Three-index conditions on a few orbitals: HOP⁺, (7e, 7o)

The model geometry is Cs, with these bond lengths in Å: P–O 1.55; O–H 0.98. Angle: H–O–P 128°. H is the Coulomb Hamiltonian of 7 electrons in the 7 natural orbitals of a ²A′ CASSCF/cc-pVDZ solution, with 8 inner orbitals (7 a′, 1 a″) kept full. This finite model is defined by its integrals in double precision, and its lower bounds say nothing about the continuum.

Orbitals (Cs labels; main atomic weights):
1 (a′): σ(O–H); O 2p 68%, H 1s 23%
2 (a′): σ(P–O); O 2p 68%, P 3p 24%
3 (a″): π(P–O); O 2p 83%, P 3p 16%
4 (a′): P 3p
5 (a″): π*(P–O); P 3p 54%, O 2p 13%, non-valence 33%
6 (a′): σ*(P–O); P 3p 43%, O 2p 12%, non-valence 30%
7 (a′): σ*(O–H); H 1s 57%, O 2p 20%, non-valence 15%

The determinant Φ with occupations |2221000⟩ and unpaired spins up lies at −415.8536 hartree. E is H's lowest doublet eigenvalue, in millihartree (mEh) from there, and −E will be called the correlation energy. On which orbitals must T1 and T2′ be imposed to mend the DQG lower bound?

Energy bounds are rounded outwards (lower ones down, upper ones up). The gaps and percentages that follow come from the printed numbers.

⟨H⟩ is linear in the one- and two-electron density matrices (the moments), so its minimum under conditions that every state obeys is a lower bound, here certified in interval arithmetic. The minimizing moments are called the optimum. With annihilators a, occupations n = a†a and their total N, ⟨B†B⟩ ≥ 0 for any linear combination B of monomials aa (D), a†a† (Q) or a†a (G). For aaa (T1) or a†aa (T2), the three-electron terms cancel in ⟨B†B + BB†⟩ ≥ 0. T2′ is ⟨B†B + CC†⟩ ≥ 0, where C is of type a†aa and B adds single annihilators to it. With S_z = S = 1/2, the sum rules are ⟨X(N↑ − 4)⟩ = ⟨X(N↓ − 3)⟩ = ⟨XS₊⟩ = 0 for X = 1 or a†a.

Full CI (404 ²A′ functions) gives a state Ψ with the leading weights |2221000⟩ 0.959, |2201200⟩ 0.0092, |2111110⟩ 0.0090, |0221002⟩ 0.0051, |1211101⟩ 0.0050, |2021020⟩ 0.0045 and occupations 1.978, 1.975, 1.964, 1.001, 0.036, 0.025, 0.021. Ψ proves E ≤ −101.934 and is numerically exact, so a lower bound's gap to that is its own slack. DQG gives E ≥ −105.82 in 0.6 s, a gap of 3.886 mEh, or 3.8% of the correlation energy.

Restricted to k orbitals, T1 and T2′ are matrices with one row for each operator, or C(2k,3) + 2k C(2k,2) + 2k rows. The DQG optimum, with (uncertified) occupations 1.977, 1.973, 1.960, 1.001, 0.039, 0.026, 0.023, violates them by over 10⁻⁵ on 1 of the 21 pairs, 16 of the 35 triples and 32 of the 35 quadruples of orbitals. An eigenvalue is the least value of a condition's mean square over B with coefficients of norm 1. Each line below adds the conditions on one of the most violated sets to DQG, or on all sets of a size at once, as separate matrices.
orbitals | rows | lowest eigenvalue | E ≥ | DQG gap closed
{3,5} | 32 | −0.00039 | −105.81 | 0.3%
{1,6,7} | 116 | −0.00086 | −105.79 | 0.8%
{2,3,5} | 116 | −0.00069 | −105.80 | 0.5%
{3,5,6} | 116 | −0.00065 | −105.79 | 0.8%
{1,3,5,7} | 288 | −0.0022 | −105.50 | 8.2%
{1,2,6,7} | 288 | −0.0020 | −105.32 | 13%
{1,4,6,7} | 288 | −0.0015 | −105.46 | 9.3%
{1,2,4,7} | 288 | −0.0010 | −105.60 | 5.7%
all pairs | 672 | – | −105.81 | 0.3%
all triples | 4060 | – | −105.67 | 3.9%

Now grow the best of those quadruples, 1 [σ(O–H)], 2 [σ(P–O)], 6 [σ*(P–O)] and 7 [σ*(O–H)], by adding each time the orbital that exposes the lowest eigenvalue. The DQG optimum violates T1 on the set. Take B₁ = a₆↑a₁↓a₁↑ and B₂ = a₇↑a₂↑a₁↓ (braces are anticommutators).
rounded mean of | Ψ | DQG
{B₁†, B₁} = n₁↑n₁↓n₆↑ + (1−n₁↑)(1−n₁↓)(1−n₆↑) = 1 − n₁↑ − n₁↓ − n₆↑ + n₁↑n₁↓ + n₁↑n₆↑ + n₁↓n₆↑ | 0.0154 | 0.0159
{B₂†, B₂} = n₁↓n₂↑n₇↑ + (1−n₁↓)(1−n₂↑)(1−n₇↑) | 0.0052 | 0.0035
{B₁†, B₂} = −[n₁↓ + (1−n₁↓)]a†₁↑a†₆↑a₇↑a₂↑ = −a†₁↑a†₆↑a₇↑a₂↑ | 0.0082 | 0.0085
In the last column the cross term's size exceeds the Cauchy–Schwarz limit √(0.0159×0.0035) = 0.0075. For B = B₁ − 2B₂, ⟨B†B + BB†⟩ = 0.0159 + 4×0.0035 − 4×0.0085 = −0.0041, against 0.0034 in Ψ.
The DQG optimum violates T2′ on the set. Take B₁ = a†₇↓a₆↑a₁↑ and B₂ = a†₇↓a₇↑a₂↑.
rounded mean of | Ψ | DQG
{B₁†, B₁} = n₁↑n₆↑(1−n₇↓) + (1−n₁↑)(1−n₆↑)n₇↓ = n₇↓ + n₁↑n₆↑ − n₁↑n₇↓ − n₆↑n₇↓ | 0.0156 | 0.0162
{B₂†, B₂} = n₂↑n₇↑(1−n₇↓) + (1−n₂↑)(1−n₇↑)n₇↓ | 0.0052 | 0.0038
{B₁†, B₂} = [(1−n₇↓) + n₇↓]a†₁↑a†₆↑a₇↑a₂↑ = a†₁↑a†₆↑a₇↑a₂↑ | −0.0082 | −0.0085
In the last column the cross term's size exceeds the Cauchy–Schwarz limit √(0.0162×0.0038) = 0.0078. For B = B₁ + 2B₂, ⟨B†B + BB†⟩ = 0.0162 + 4×0.0038 − 4×0.0085 = −0.0026, against 0.0036 in Ψ. With 288 rows on {1,2,6,7} (1.1 s), E ≥ −105.32: 13% of the DQG gap is closed.

Adding orbital 3, 4 or 5 would expose an eigenvalue of −0.00064, −0.0014 or −0.00053, so 4 [P 3p] is next. The previous optimum violates T1 on the enlarged set. Take B₁ = a₇↑a₄↓a₁↓ and B₂ = a₇↓a₇↑a₁↓.
rounded mean of | Ψ | optimum
{B₁†, B₁} = n₁↓n₄↓n₇↑ + (1−n₁↓)(1−n₄↓)(1−n₇↑) = 1 − n₁↓ − n₄↓ − n₇↑ + n₁↓n₄↓ + n₁↓n₇↑ + n₄↓n₇↑ | 0.0045 | 0.0036
{B₂†, B₂} = n₁↓n₇↑n₇↓ + (1−n₁↓)(1−n₇↑)(1−n₇↓) | 0.0011 | 0.0006
{B₁†, B₂} = −[n₁↓n₇↑ − (1−n₁↓)(1−n₇↑)]a†₄↓a₇↓ = (1 − n₁↓ − n₇↑)a†₄↓a₇↓ | −0.0018 | −0.0021
In the last column the cross term's size exceeds the Cauchy–Schwarz limit √(0.0036×0.0006) = 0.0015. For B = B₁ + 2B₂, ⟨B†B + BB†⟩ = 0.0036 + 4×0.0006 − 4×0.0021 = −0.0024, against 0.0017 in Ψ.
The previous optimum violates T2′ on the enlarged set. Take B₁ = a†₁↑a₄↓a₁↓ and B₂ = a†₁↑a₇↓a₁↓.
rounded mean of | Ψ | optimum
{B₁†, B₁} = (1−n₁↑)n₁↓n₄↓ + n₁↑(1−n₁↓)(1−n₄↓) = n₁↑ − n₁↑n₁↓ − n₁↑n₄↓ + n₁↓n₄↓ | 0.00484 | 0.00385
{B₂†, B₂} = (1−n₁↑)n₁↓n₇↓ + n₁↑(1−n₁↓)(1−n₇↓) | 0.00150 | 0.00090
{B₁†, B₂} = [(1−n₁↑)n₁↓ − n₁↑(1−n₁↓)]a†₄↓a₇↓ = −(n₁↑ − n₁↓)a†₄↓a₇↓ | 0.00174 | 0.00204
In the last column the cross term's size exceeds the Cauchy–Schwarz limit √(0.00385×0.00090) = 0.00186. For B = B₁ − 2B₂, ⟨B†B + BB†⟩ = 0.00385 + 4×0.00090 − 4×0.00204 = −0.00071, against 0.00388 in Ψ. With 580 rows on {1,2,4,6,7} (1.8 s), E ≥ −104.63: 31% of the DQG gap is closed.

Adding orbital 3 or 5 would expose an eigenvalue of −0.0013 or −0.0013, so 3 [π(P–O)] is next. The previous optimum violates T1 on the enlarged set. For B = a₇↑a₃↓a₁↑, {B†, B} = n₁↑n₃↓n₇↑ + (1−n₁↑)(1−n₃↓)(1−n₇↑) = 1 − n₁↑ − n₃↓ − n₇↑ + n₁↑n₃↓ + n₁↑n₇↑ + n₃↓n₇↑ has the mean 0.0009 in Ψ, but −0.0003 in that optimum.
The previous optimum violates T2′ on the enlarged set. Take B₁ = a†₃↑a₄↓a₂↓ and B₂ = a†₃↑a₆↓a₂↓.
rounded mean of | Ψ | optimum
{B₁†, B₁} = n₂↓(1−n₃↑)n₄↓ + (1−n₂↓)n₃↑(1−n₄↓) = n₃↑ − n₂↓n₃↑ + n₂↓n₄↓ − n₃↑n₄↓ | 0.0084 | 0.0077
{B₂†, B₂} = n₂↓(1−n₃↑)n₆↓ + (1−n₂↓)n₃↑(1−n₆↓) | 0.0011 | 0.0001
{B₁†, B₂} = [n₂↓(1−n₃↑) − (1−n₂↓)n₃↑]a†₄↓a₆↓ = (n₂↓ − n₃↑)a†₄↓a₆↓ | 0.0020 | 0.0023
In the last column the cross term's size exceeds the Cauchy–Schwarz limit √(0.0077×0.0001) = 0.0009. For B = B₁ − 3B₂, ⟨B†B + BB†⟩ = 0.0077 + 9×0.0001 − 6×0.0023 = −0.0052, against 0.0063 in Ψ. With 1,024 rows on {1,2,3,4,6,7} (2.9 s), E ≥ −104.38: 37% of the DQG gap is closed.

Orbital 5 [π*(P–O)] comes last. With 1,652 rows on {1,2,3,4,5,6,7} (7.3 s), E ≥ −102.250: 92% of the DQG gap is closed, and 0.316 mEh (0.31% of the correlation energy) is left.

Leaving one orbital out loses part of the full gain, from DQG to T1 and T2′ on all orbitals:
orbital | occupation in Ψ | E ≥ | share of the full gain lost
1 [σ(O–H)] | 1.978 | −105.23 | 83%
2 [σ(P–O)] | 1.975 | −104.58 | 65%
3 [π(P–O)] | 1.964 | −104.40 | 60%
4 [P 3p] | 1.001 | −104.16 | 54%
5 [π*(P–O)] | 0.036 | −104.38 | 60%
6 [σ*(P–O)] | 0.025 | −104.79 | 71%
7 [σ*(O–H)] | 0.021 | −105.15 | 81%